The saturation field of the two-orbital Kanamori model on the tetragonal lattice

Spin-½ electrons move on an infinite three-dimensional lattice. Each site i also has a second orbital, labelled i′. The bond vectors, in the lattice basis, are of two types:
  α (in the layers): (1,0,0), (0,1,0), with t = 1, t′ = 1
  β (between layers): (0,0,1), with t = 0.8, t′ = 0.8
Each site has six bonds.

  H = Σ_bonds [−t T_ij − t′ T_i′j′] + Σ_sites [U d_i + U₂ d_i′ + U′ n_i n_i′ − J_H(2 S_i·S_i′ + (1/2) n_i n_i′ − P_ii′)],

with T_ij = Σ_σ (c†_iσ c_jσ + h.c.), n_i = n_i↑ + n_i↓, d_i = n_i↑ n_i↓, S_i the spin at i and P_ij = c†_i↑ c†_i↓ c_j↓ c_j↑ + h.c. Here U = 2, U₂ = 2, U′ = 1 and J_H = 0.5. There are n = 2 electrons per site. A field adds −ω times the total Sᶻ. What is the least ω = ω_c at which the state with all spins up is a ground state?

Bounds are rounded outwards (lower ones down, upper ones up), and Lanczos's values of Δ up. Percentages come from the printed bounds.

A lower bound on ω_c. The polarized state cannot hop, and is an eigenstate of H with energy 0.5 per site. If one flipped spin changes H by Δ, a dilute gas of them wins for ω < −Δ. Apply S⁻_i + S⁻_i′, summed over the cells R with phase exp(ik·R) at k = (π, π, π). Lanczos's recursion from this state has the diagonal elements 0, 2.5, 2.5, 2.5, 2.5 and squared couplings 21.12, 8604/275, ≈32.693, ≈30.212. Numbers marked ≈ are rounded from exact fractions, which the later steps use. Two vectors give Δ = 1.25 − √(1.5625 + 21.12) ≤ −3.5126, and further ones −5.3872, −6.5260 and −7.1624.
A larger basis has every configuration, up to translation, that H reaches in a few steps from a flip within one site. With 100 of them, the lowest Δ is about 0.000 at k = (0, 0, 0), −0.860 at (0, 0, π/2), −1.516 at (0, 0, π), −2.127 at (0, π, 0), −3.673 at (0, π, π), −4.240 at (π, π, 0) and −5.391 at (π, π, π). At k = (π, π, π) the proved bounds are:
steps | configurations | ω_c is at least
1 | 28 | 3.5126
2 | 100 | 5.3911
3 | 252 | 6.5479
4 | 516 | 7.2217
The flip can also fall apart. A hole at k = (π, π, π) changes H by at most −6.1000, and a distant down electron at k = (0, 0, 0) by at most −2.6000, so ω_c ≥ 8.7, which is better.

An upper bound. Spread the terms of one cell of H − ωSᶻ − μ Σ (n_i + n_i′) over equivalent places in a cluster operator h, or in several (I, II, …). The whole is then a positive sum of symmetric copies of these, so if all spins up is lowest in each, it is an exact ground state. The table has the least ω for which this was proved, with each type of term's total shared equally and with the shares optimized. In equal sharing, each of several clusters counts once for every symmetric copy that it has per cell. Sites are named by position, so 100 is the site at (1,0,0).
row | sites | bonds | equal weights | optimized | excess over 8.7 | seconds
(a) | 000 010; 000 001 | 1α; 1β | 10.815 | 10.020 | 15% | 0.2
(b) | 000 001 010 | 1α 1β | 11.603 | 9.620 | 11% | 0.8
(c) | 000 001 010 011 | 2α 2β | 9.437 | 9.437 | 8.5% | 8
(d) | 000 001 010 100 | 2α 1β | 11.423 | 9.411 | 8.2% | 18

Row (a), with sites numbered from 1 as listed, has bonds α 12 in I and β 12 in II. At ω = 10.02 and μ = 1.156, take
  h on I = −2 T_12 − 2 T_1′2′ + 0.36(P_11′ + P_22′)/2 − 0.735(S_1·S_1′ + S_2·S_2′)/2 + 1.418(d_1 + d_2)/2 + 1.418(d_1′ + d_2′)/2 + 0.528(n_1 n_1′ + n_2 n_2′)/2 − 0.793(n_1 + n_2)/2 − 0.793(n_1′ + n_2′)/2 − 7.157(Sᶻ_1 + Sᶻ_2)/2 − 7.157(Sᶻ_1′ + Sᶻ_2′)/2.
  h on II = −0.8 T_12 − 0.8 T_1′2′ + 0.14(P_11′ + P_22′)/2 − 0.265(S_1·S_1′ + S_2·S_2′)/2 + 0.582(d_1 + d_2)/2 + 0.582(d_1′ + d_2′)/2 + 0.222(n_1 n_1′ + n_2 n_2′)/2 − 0.363(n_1 + n_2)/2 − 0.363(n_1′ + n_2′)/2 − 2.863(Sᶻ_1 + Sᶻ_2)/2 − 2.863(Sᶻ_1′ + Sᶻ_2′)/2.
All spins up has −8.39875 and −3.43325. With Sᶻ lower by ½, 1, 3/2, … the lowest levels exceed that by about 0.01, 0.00005, 0.02, 0.006, 3.59, 7.16, 10.75, 14.31 on I; 0.02, 0.0002, 0.02, 0.002, 1.45, 2.86, 4.31, 5.73 on II. So ω_c ≤ 10.02.

Row (c) has bonds α 13 24, β 12 34. At ω = 9.44 and μ = 1.75, take
  h = −2(T_13 + T_24)/2 − 2(T_1′3′ + T_2′4′)/2 − 0.8(T_12 + T_34)/2 − 0.8(T_1′2′ + T_3′4′)/2 + 0.5(P_11′ + P_22′ + P_33′ + P_44′)/4 − (S_1·S_1′ + S_2·S_2′ + S_3·S_3′ + S_4·S_4′)/4 + 2(d_1 + d_2 + d_3 + d_4)/4 + 2(d_1′ + d_2′ + d_3′ + d_4′)/4 + 0.75(n_1 n_1′ + n_2 n_2′ + n_3 n_3′ + n_4 n_4′)/4 − 1.75(n_1 + n_2 + n_3 + n_4)/4 − 1.75(n_1′ + n_2′ + n_3′ + n_4′)/4 − 9.44(Sᶻ_1 + Sᶻ_2 + Sᶻ_3 + Sᶻ_4)/4 − 9.44(Sᶻ_1′ + Sᶻ_2′ + Sᶻ_3′ + Sᶻ_4′)/4.
All spins up has −12.44. The levels exceed that by about 0.09, 0.0008, 0.10, 0.009, 0.75, 1.30, 2.05, 2.60, 4.41, 6.02, 7.83, 9.45, 11.90, 14.16, 16.61, 18.88. So ω_c ≤ 9.44. The table's 9.437 has a separate certificate, not shown, with less rounded coefficients.

Row (d) is best, and equal weights reach only 9.437. Result: 8.7 ≤ ω_c ≤ 9.411. So no larger complex can lie more than 0.711 per flip below the best of the trial states. The upper bound comes from row (d), by a separate certificate that is not shown.